Valence bonds for a Heisenberg magnet on a graph of six sites and six bonds

Site i has spin sᵢ and spin vector Sᵢ (ħ = 1). Enclose the lowest level E₀ of total spin 0, for
  (a) H = S₁·S₂ + S₂·S₃ + S₃·S₄ + 2S₃·S₅ + 2S₃·S₆ + 2S₅·S₆, with all spins 1/2
  (b) H = 2S₁·S₂ + 5S₂·S₃ + 2S₃·S₄ + 2S₃·S₅ + 2S₃·S₆ + 2S₅·S₆, with all spins 1/2
  (c) H = S₁·S₂ + 2S₂·S₃ + 2S₃·S₄ + 2S₃·S₅ + 2S₃·S₆ + 3S₅·S₆, with all spins 1/2
  (d) H = 3S₁·S₂ + 2S₂·S₃ + 3S₃·S₄ + 4S₃·S₅ + 4S₃·S₆ + 3S₅·S₆, with all spins 1/2

(a) Let (i j) be the singlet ↑ᵢ↓ⱼ − ↓ᵢ↑ⱼ. A basis is a = (1 2)(3 4)(5 6), b = (1 6)(2 3)(4 5), c = (1 2)(3 6)(4 5), d = (1 4)(2 3)(5 6), e = (1 6)(2 5)(3 4). The operator Tᵢⱼ = ½ − 2Sᵢ·Sⱼ is 1 minus the swap, and crossed bonds reduce by (1 3)(2 4) = (1 2)(3 4) + (1 4)(2 3). It turns a, b, c, d, e into
  T₁₂: 2a, −c, 2c, −a, −a
  T₂₃: −d, 2b, −b, 2d, −b
  T₃₄: 2a, −e, −a, −a, 2e
  T₃₅: a + c, b + e, a + c, −a − b − c − e, b + e
  T₃₆: −c, −c, 2c, a + b + c + d + e, a + b + c + d + e
  T₅₆: 2a, −d, −a, 2d, −a
Here H = 9/4 + K/2 with K = −T₁₂ − T₂₃ − T₃₄ − 2T₃₅ − 2T₃₆ − 2T₅₆, and
  Ka = −10a + d
  Kb = −4b + 3c + 2d − e
  Kc = a + b − 8c
  Kd = 2a − 8d
  Ke = a − 3b − 2c − 2d − 6e

The characteristic polynomial is x⁵ + 36x⁴ + 500x³ + 3316x² + 10308x + 11544 = (x² + 18x + 78)(x³ + 18x² + 98x + 148). At x = −9 − u, x³ + 18x² + 98x + 148 is −(u³ + 9u² + 17u + 5), which has no zero for u ≥ 0. The lowest root is −9 − √3 ≈ −10.7321. Hence E₀ = −9/4 − √3/2 ≈ −3.1160. The best single pairing, (1 2)(3 4)(5 6), has −3, so resonance supplies about 3.7% of E₀.

(b) Here H = 15/4 + K/2 with K = −2T₁₂ − 5T₂₃ − 2T₃₄ − 2T₃₅ − 2T₃₆ − 2T₅₆, and
  Ka = −14a + 5d
  Kb = −12b + 4c + 2d
  Kc = 2a + 5b − 10c
  Kd = 4a − 16d
  Ke = 2a + b − 2c − 2d − 8e

The characteristic polynomial is x⁵ + 60x⁴ + 1380x³ + 15200x² + 80304x + 163200 = (x + 8)(x² + 22x + 100)(x² + 30x + 204). The factor x² + 30x + 204 first vanishes at −15 − √21 ≈ −19.58 and x² + 22x + 100 first vanishes at −11 − √21 ≈ −15.58. The lowest root is −15 − √21 ≈ −19.5826. Hence E₀ = −15/4 − √21/2 ≈ −6.0413. The best single pairing, (1 4)(2 3)(5 6), has −21/4, so resonance supplies about 13% of E₀.

(c) Here H = 3 + K/2 with K = −T₁₂ − 2T₂₃ − 2T₃₄ − 2T₃₅ − 2T₃₆ − 3T₅₆, and
  Ka = −14a + 2d
  Kb = −6b + 3c + 3d
  Kc = 3a + 2b − 8c
  Kd = 3a − 12d
  Ke = 2a − 2b − 2c − 2d − 8e

The characteristic polynomial is x⁵ + 48x⁴ + 888x³ + 7904x² + 33684x + 54432 = (x + 8)(x² + 14x + 42)(x² + 26x + 162). The factor x² + 26x + 162 first vanishes at −13 − √7 ≈ −15.65 and x² + 14x + 42 first vanishes at −7 − √7 ≈ −9.65. The lowest root is −13 − √7 ≈ −15.6458. Hence E₀ = −7/2 − √7/2 ≈ −4.8229. The best single pairing, (1 2)(3 4)(5 6), has −9/2, so resonance supplies about 6.7% of E₀.

(d) Here H = 19/4 + K/2 with K = −3T₁₂ − 2T₂₃ − 3T₃₄ − 4T₃₅ − 4T₃₆ − 3T₅₆, and
  Ka = −22a + 2d
  Kb = −8b + 7c + 3d − e
  Kc = 2a + 2b − 18c
  Kd = 6a − 14d
  Ke = 2a − 6b − 4c − 4d − 14e

The characteristic polynomial is x⁵ + 76x⁴ + 2224x³ + 31112x² + 205792x + 504384 = (x + 6)(x² + 34x + 284)(x² + 36x + 296). The factor x² + 36x + 296 first vanishes at −18 − 2√7 ≈ −23.29 and x² + 34x + 284 first vanishes at −17 − √5 ≈ −19.24. The lowest root is −18 − 2√7 ≈ −23.2915. Hence E₀ = −17/4 − √7 ≈ −6.8958. The best single pairing, (1 2)(3 4)(5 6), has −27/4, so resonance supplies about 2.1% of E₀.